A renormalized lower bound for the spin-½ XXZ chain with off-diagonal exchange

Each site n ∈ ℤ has a spin Sₙ of length ½ (ħ = 1), and

H = Σₙ [SˣₙSˣₙ₊₁ + SʸₙSʸₙ₊₁ + 2 SᶻₙSᶻₙ₊₁ + 0.5 (SᶻₙSˣₙ₊₁ + SˣₙSᶻₙ₊₁)].

Bound the ground-state energy per site, e, by consistent marginals that a matrix-product tensor compresses.

Bounds are rounded outwards (lower ones down, upper ones up). Gaps come from the printed numbers.

Turning every second spin by π about y makes the summand −SˣₙSˣₙ₊₁ + SʸₙSʸₙ₊₁ − 2 SᶻₙSᶻₙ₊₁ − 0.5 (SᶻₙSˣₙ₊₁ + SˣₙSᶻₙ₊₁), and all below is in that frame. Take the matrix-product state with A(↑) = [[−2, −4], [−4, 0]] and A(↓) = [[9, −1], [−1, 0]]. On the entries 11, 12, 22 of a symmetric M, its transfer map M → ΣAMAᵀ is [[85, −2, 17], [−1, 17, 0], [17, 0, 0]], with leading eigenvalue 88.30. Contracting with the fixed point [[0.839, −0.012], [−0.012, 0.161]] (shown rounded) on both sides gives ⟨SˣₙSˣₙ₊₁⟩ = 0.1086, ⟨SʸₙSʸₙ₊₁⟩ = −0.0893, ⟨SᶻₙSᶻₙ₊₁⟩ = 0.1963, ⟨SᶻₙSˣₙ₊₁⟩ = 0.0455 and ⟨SˣₙSᶻₙ₊₁⟩ = 0.0455, so e ≤ −0.6360. Bond dimension χ = 32 gives e ≤ −0.63915. The best product state found has −0.55178, which puts the correlation energy at about 0.08737. Gaps to −0.63915, in brackets below, are fractions of that.

Minimizing the energy over density matrices of a window whose left and right marginals agree gives e ≥ −1.00001 on 2 sites (413%), −0.697 on 3 (66%), −0.697 on 4 (66%), −0.660 on 5 (24%), −0.660 on 6 (24%) and −0.6481 on 7 (10%), the last in 2 s.

Beyond six sites, keep only ω = (1⊗W⊗1)ρ(1⊗W⊗1)ᵀ, of side 4χ², where W sends the inner spins to the product of their matrices: ↑↑ → [[20, 8], [8, 16]], ↑↓ → [[−14, 2], [−36, 4]], ↓↑ → [[−14, −36], [2, 4]], ↓↓ → [[82, −9], [−9, 1]], and so on. If R and L multiply in one more spin's matrix on the right and on the left, the next length's ω′ ⪰ 0 has tr_right ω′ = (1⊗R)ω(1⊗R)ᵀ and tr_left ω′ = (L⊗1)ω(L⊗1)ᵀ. The true state meets all these conditions whatever the tensor, so each entry below is a lower bound on e. A column ends when it stalls, closes the gap or grows costly.

sites | side of ρ | the tensor above | a χ = 3 tensor with energy −0.63875 | a χ = 4 tensor with energy −0.63902
8 | 256 | −0.6481 (10%), 0.2 s | −0.6481 (10%), 0.5 s | −0.6481 (10%), 3 s
12 | 4096 | −0.6456 (7.4%), 0.3 s | −0.6419 (3.1%), 1 s | −0.6417 (2.9%), 12 s
16 | 65536 | −0.6456 (7.4%), 0.5 s | −0.6406 (1.7%), 2 s | −0.64013 (1.1%), 24 s
24 | 2²⁴ | not run | −0.6403 (1.3%), 4 s | −0.63969 (0.62%), 47 s
32 | 2³² | not run | −0.6403 (1.3%), 6 s | not run

Compression leaves a gap of 0.00054 at best in this table, 17 times smaller than the 0.00895 of seven full sites. A random χ = 2 tensor gives −0.6446 (6.2%) on 12 sites, which beats the tensor above there. Altogether −0.63969 ≤ e ≤ −0.63915. The lower bound comes from the table's entry for 24 sites and χ = 4, and the upper from the state with χ = 32, by separate certificates that are not printed.

uncertified mean, in the turned frame | optimum on 24 sites, χ = 4 | a trial state of large χ
SˣₙSˣₙ₊₁ | 0.1113 | 0.1101
SʸₙSʸₙ₊₁ | −0.0958 | −0.0942
SᶻₙSᶻₙ₊₁ | 0.1953 | 0.1959
SᶻₙSˣₙ₊₁ | 0.0420 | 0.0429
SˣₙSᶻₙ₊₁ | 0.0420 | 0.0429